Building the Kantorovich potential of four electrons on 10 sites of a kagome lattice

A finite lattice model has four electrons, at most one per site. Along two unit vectors at 60°, the sites are A (2,0), B (0,1), C (1,1), D (2,1), E (3,1), F (2,2), G (1,3), H (2,3), J (3,3), K (0,4):

     A
  B C D E
       F
      G H J
     K

The Coulomb pair energy 120/r is rounded to w = 120, 69, 60, 45, 40, 35, 33, 28 at squared distances r² = 1, 3, 4, 7, 9, 12, 13, 19. The mean occupations are ρ = A 0.2, B 0.2, C 0.25, D 0.5, E 0.75, F 0.8, G 0.55, H 0.3, J 0.2, K 0.25. A plan is a mixture of configurations (lists of occupied sites) with these means, and V is the least mean repulsion of any plan. No quantum state with these occupations has less.

The pair energies are
   B   C   D   E   F   G   H   J   K
A 69 120 120  69  60  45  40  33  35
B    120  60  40  45  45  35  28  40
C        120  60  69  60  45  35  45
D            120 120  69  60  45  45
E                120  60  69  60  40
F                    120 120  69  60
G                        120  60 120
H                            120  69
J                                 45

Given any potential u on the sites, call a configuration's repulsion minus its sum of u its net energy. If c is the lowest of the 210 net energies, averaging gives V ≥ c + Σ u_i ρ_i. Start from the Hartree potential Σ_{j≠i} w_ij ρ_j, rounded: u = A 256, B 191, C 273, D 328, E 269, F 319, G 287, H 311, J 224, K 222. The lowest is CDHK, with c = 384 − 273 − 328 − 311 − 222 = −750, so V ≥ −750 + 1130.05 = 380.05.

If every lowest configuration has at most k electrons in a set S, but ρ(S) > k, raising u on S by δ gains δ(ρ(S) − k), until a fuller configuration ties. Each step scans many sets for an S with a large gain. It lists the configurations that are lowest, then one that ties with them soonest and its present net energy.
1. S = DEFG has ρ = 2.6 but gets 1 from CDHK. ADGH has 2 there, at 454 − 256 − 328 − 287 − 311 = −728, so δ = 22. Now u = (256, 191, 273, 350, 291, 341, 309, 311, 224, 222), c = −772, V ≥ 415.25.
2. S = F has ρ = 0.8 but gets none from ADGH, BDGH, CDHK. BDFH has 1 there, at 440 − 191 − 350 − 341 − 311 = −753, so δ = 19. Now u = (256, 191, 273, 350, 291, 360, 309, 311, 224, 222), c = −772, V ≥ 430.45.
3. S = EF has ρ = 1.55 but gets at most 1 from ADGH, BDFH, BDGH, CDHK, DFJK. CEFH has 2 there, at 483 − 273 − 291 − 360 − 311 = −752, so δ = 20. Now u = (256, 191, 273, 350, 311, 380, 309, 311, 224, 222), c = −792, V ≥ 441.45.
4. S = DEFG has ρ = 2.6 but gets 2 from BDFH, CEFH, CEFK, DFJK. CEFG has 3 there, at 489 − 273 − 311 − 380 − 309 = −784, so δ = 8. Now u = (256, 191, 273, 358, 319, 388, 317, 311, 224, 222), c = −808, V ≥ 446.25.
5. S = DEF has ρ = 2.05 but gets 2 from BDFH, CEFG, CEFH, CEFK, DFJK. DEFK has 3 there, at 505 − 358 − 319 − 388 − 222 = −782, so δ = 26. Now u = (256, 191, 273, 384, 345, 414, 317, 311, 224, 222), c = −860, V ≥ 447.55.
6. S = BEFGHJK has ρ = 3.05 but gets 3 from BDFH, CEFG, CEFH, CEFK, DEFK, DFJK. BEFG has 4 there, at 430 − 191 − 345 − 414 − 317 = −837, so δ = 23. Now u = (256, 214, 273, 384, 368, 437, 340, 334, 247, 245), c = −929, V ≥ 448.7.
7. S = A has ρ = 0.2 but gets none from BDFH, BEFG, CEFG, CEFH, CEFK, DEFK, DFJK. AEFG has 1 there, at 474 − 256 − 368 − 437 − 340 = −927, so δ = 2. Now u = (258, 214, 273, 384, 368, 437, 340, 334, 247, 245), c = −929, V ≥ 449.1.
8. S = ABCDEJ has ρ = 2.1 but gets 2 from AEFG, BDFH, BEFG, CEFG, CEFH, CEFK, DEFK, DFJK. DEGJ has 3 there, at 414 − 384 − 368 − 340 − 247 = −925, so δ = 4. Now u = (262, 218, 277, 388, 372, 437, 340, 334, 251, 245), c = −937, V ≥ 449.5.
9. S = GHK has ρ = 1.1 but gets 1 from AEFG, BDFH, BEFG, CEFG, CEFH, CEFK, DEFK, DEGJ, DFJK. DEGH has 2 there, at 498 − 388 − 372 − 340 − 334 = −936, so δ = 1. Now u = (262, 218, 277, 388, 372, 437, 341, 335, 251, 246), c = −938, V ≥ 449.6.

The lowest configurations can now be mixed into ρ, and such a plan attains the bound:
probability | configuration | repulsion | sum of u
0.2 | AEFG | 69 + 60 + 45 + 120 + 60 + 120 = 474 | 1412
0.2 | CEFG | 60 + 69 + 60 + 120 + 60 + 120 = 489 | 1427
0.15 | BDFH | 60 + 45 + 35 + 120 + 60 + 120 = 440 | 1378
0.1 | DEGJ | 120 + 69 + 45 + 60 + 60 + 60 = 414 | 1352
0.1 | DEHK | 120 + 60 + 45 + 69 + 40 + 69 = 403 | 1341
0.1 | DFJK | 120 + 45 + 45 + 69 + 60 + 45 = 384 | 1322
0.05 | BEFG | 40 + 45 + 45 + 120 + 60 + 120 = 430 | 1368
0.05 | CEFH | 60 + 69 + 45 + 120 + 69 + 120 = 483 | 1421
0.05 | DEFK | 120 + 120 + 45 + 120 + 40 + 60 = 505 | 1443
Hence V = 0.2·474 + 0.2·489 + 0.15·440 + 0.1·414 + 0.1·403 + 0.1·384 + 0.05·430 + 0.05·483 + 0.05·505 = 449.6, which is 115.18 below the mean field, Σ_{i<j} w_ij ρ_i ρ_j ≈ 564.78. Relative to that 115.18, the gap was 60% initially, 17% after step 2, 1.8% after step 5, 0.43% after step 7 and 0.087% after step 8.